Strictly correlated electrons in Se⁸⁺ 1s² (2s,2p)⁸ (3s,3p)⁸ 3d⁸

In the continuum and atomic units, Se⁸⁺ is given a spherical model density ρ by Slater's rules, with ζ rounded to two decimals. Each shell's radial distribution is ∝ r²ⁿ exp(−2ζr): 1s² has n = 1, ζ = 34 − 0.3 = 33.7; (2s,2p)⁸ has n = 2, ζ = (34 − 7·0.35 − 2·0.85)/2 → 14.93; (3s,3p)⁸ has n = 3, ζ = (34 − 7·0.35 − 8·0.85 − 2)/3 → 7.58; 3d⁸ has n = 3, ζ = (34 − 7·0.35 − 18)/3 → 4.52. Pairs at distance d repel with w = 1/d. V is the least mean repulsion of any plan, a joint distribution of the 26 positions with density ρ.

Bounds on V are rounded outwards (lower ones down, upper ones up), and percentages come from the printed numbers unless stated otherwise. Each ⟨1/r⟩_k is rounded up.

Per electron, the shells have
shell | ⟨1/r⟩ | ⟨r⟩ | ⟨r²⟩ | mean 1/d with itself and later shells
1s | 33.7 | 0.0445 | 0.00264 | 21.06, 7.307, 2.526, 1.507
2sp | 7.46 | 0.167 | 0.0336 | 5.424, 2.480, 1.503
3sp | 2.53 | 0.462 | 0.244 | 1.957, 1.396
3d | 1.51 | 0.774 | 0.685 | 1.167
The Hartree energy is U = ½∬ρρ/d ≈ 2·21.06 + 16·7.307 + 16·2.526 + 16·1.507 + 32·5.424 + 64·2.480 + 64·1.503 + 32·1.957 + 64·1.396 + 32·1.167 ≈ 841. The unrounded terms give 841.302, which is used below.

A first bound uses only ∫r²ρ ≈ 2·0.00264 + 8·0.0336 + 8·0.244 + 8·0.685 ≈ 7.71. As Σ_{i<j} d² = 26Σ|r_i|² − |Σr_i|², the mean d² of the 325 pairs is at most (2/25)·7.71 ≈ 0.617, and since w is falling and convex in d², V is at least 325 times w at that d²: V ≥ 413.

A simple plan puts electron k in the k-th concentric shell of unit charge, in a random direction. By Newton's theorem it sees the inner ones as central charges, so V ≤ Σ(k − 1)⟨1/r⟩_k ≤ 1·20.0 + 2·13.0 + 3·9.83 + 4·8.11 + 5·6.95 + 6·6.06 + 7·5.33 + 8·4.69 + 9·4.12 + 10·3.62 + 11·3.19 + 12·2.85 + 13·2.57 + 14·2.35 + 15·2.16 + 16·1.99 + 17·1.85 + 18·1.71 + 19·1.59 + 20·1.47 + 21·1.35 + 22·1.24 + 23·1.11 + 24·0.973 + 25·0.771 ≤ 773.

Upper bounds. The mean number N(r) within r is 1, 2, … at r = 0.0382, 0.0648, 0.0908, 0.113, 0.134, 0.155, 0.176, 0.200, 0.228, 0.260, 0.296, 0.333, 0.371, 0.409, 0.446, 0.484, 0.523, 0.564, 0.608, 0.656, 0.712, 0.776, 0.854, 0.958, 1.12. Cut ρ into 2600 thin shells of equal weight, deal them into 100 equally likely configurations, optimize each one's angles and rotate it at random. Placing electrons at N(r) = t, 1 + t, 2 + t, … for 0 < t < 1 gives V ≤ 703.13, the zigzag t, 2 − t, 2 + t, 4 − t, 4 + t, … gives 701.62, and annealing the deal gives 701.37 (29 s).

Lower bounds. Suppose w ≥ g = u(r) + u(r′) + Σ_{l≤L} K_l(r, r′) P_l(cos θ) at all radii and mutual angles θ, where each kernel K_l is positive semidefinite. Summed over all pairs and self-pairs, its term is a sum of squared multipole moments, which average at least those of ρ (zero for l > 0). So V ≥ 25∫ρu + ½∬ρρK₀ − ½Σ∫ρK_l(r, r). A semidefinite program finds g in 22 radial splines, and interval arithmetic checks it everywhere, lowering it slightly where needed. Gaps to the best plan are relative to U − V ≈ 140:
L | unknowns | V ≥ | gap | time | g at r = r′ = 0.37
0 | 253 | 543.08 | 113% | 11 s | 1.35
1 | 506 | 671.53 | 21% | 20 s | 1.91 + 0.84 cos θ
2 | 759 | 692.69 | 6.2% | 26 s | 2.07 + 1.07 cos θ + 0.35 P₂
3 | 1012 | 699.75 | 1.2% | 30 s | 2.19 + 1.28 cos θ + 0.59 P₂ + 0.19 P₃
4 | 1265 | 700.73 | 0.46% | 43 s | 2.23 + 1.38 cos θ + 0.71 P₂ + 0.28 P₃ + 0.07 P₄
6 | 1771 | 700.80 | 0.41% | 52 s | 2.24 + 1.39 cos θ + 0.73 P₂ + 0.31 P₃ + 0.09 P₄ + 0.01 P₅
Terms of g under 0.005 in size are left out.

So 700.80 ≤ V ≤ 701.37, and rounding outwards, −140.51 ≤ V − U ≤ −139.93. What follows is uncertified. In the best plan, multipole fluctuations account for 4% of the unrounded gap (l = 1), 7% (l = 2), 7% (l = 3), 5% (l = 4) and 4% (l = 5). The rest is any other l, w − g on the plan's pairs, and discretization. The point-charge-plus-continuum model of V − U, −1.451∫ρ^(4/3) + 0.005317∫|∇ρ|²/ρ^(4/3) ≈ −146.02 + 6.10 = −139.92, misses that bracket by at most 0.1% of U − V.

The bound's derivative approximates the Kantorovich potential v = δV/δρ; a trap −v would balance the repulsion. The last three columns are averages over the best plan, for an electron at r and for the count within r:
r | N(r) | ρ | v − v(1.4) | r² × outward force | distance to nearest neighbour | count's variance
0.016 | 0.19 | 8388 | 98.2 | 0.04 | 0.077 | 0.2
0.028 | 0.60 | 3905 | 95.6 | 0.19 | 0.072 | 0.2
0.099 | 3.35 | 356 | 74.6 | 2.60 | 0.10 | 0.2
0.16 | 6.26 | 146 | 60.7 | 4.99 | 0.14 | 0.6
0.22 | 8.73 | 58 | 50.5 | 7.22 | 0.18 | 1.1
0.32 | 11.65 | 20 | 38.3 | 10.28 | 0.26 | 0.5
0.42 | 14.30 | 12 | 29.7 | 12.96 | 0.31 | 0.5
0.53 | 17.19 | 7.0 | 22.7 | 15.50 | 0.38 | 0.6
0.65 | 19.87 | 3.7 | 17.0 | 17.65 | 0.47 | 1.5
0.82 | 22.59 | 1.5 | 11.0 | 19.97 | 0.57 | 0.7
1.2 | 25.31 | 0.18 | 2.74 | 22.66 | 0.88 | 0.3
1.4 | 25.75 | 0.054 | 0 | 23.24 | 1.0 | 0.2

How closely the rounded series for g follow w at r = r′ = 0.37:
θ | w | L = 1 | L = 2 | L = 4 | L = 6
15° | 10.35 | 2.72 | 3.42 | 4.47 | 4.56
30° | 5.22 | 2.64 | 3.22 | 3.96 | 4.00
45° | 3.53 | 2.50 | 2.91 | 3.31 | 3.31
60° | 2.70 | 2.33 | 2.56 | 2.69 | 2.68
75° | 2.22 | 2.13 | 2.21 | 2.22 | 2.22
90° | 1.91 | 1.91 | 1.90 | 1.90 | 1.91
105° | 1.70 | 1.69 | 1.65 | 1.70 | 1.70
120° | 1.56 | 1.49 | 1.49 | 1.55 | 1.56
150° | 1.40 | 1.18 | 1.36 | 1.39 | 1.40
180° | 1.35 | 1.07 | 1.35 | 1.35 | 1.35

Each program's dual is a relaxed pair distribution. In any plan 26 + 2⟨Σ_{i<j} P_l(cos θ)⟩ is a mean square, but these distributions need to keep it nonnegative only for l ≤ L:
l | L = 1 | L = 2 | L = 4 | L = 6 | plan
1 | 0.3 | 0.1 | 0.2 | 0.2 | 0.4
2 | −288 | 2.0 | 1.1 | 1.1 | 0.7
3 | 61 | −274 | 5 | 4 | 4
4 | 250 | 228 | 8 | 8 | 10
5 | −16 | 4 | −43 | 18 | 18
6 | −145 | 197 | 124 | 111 | 86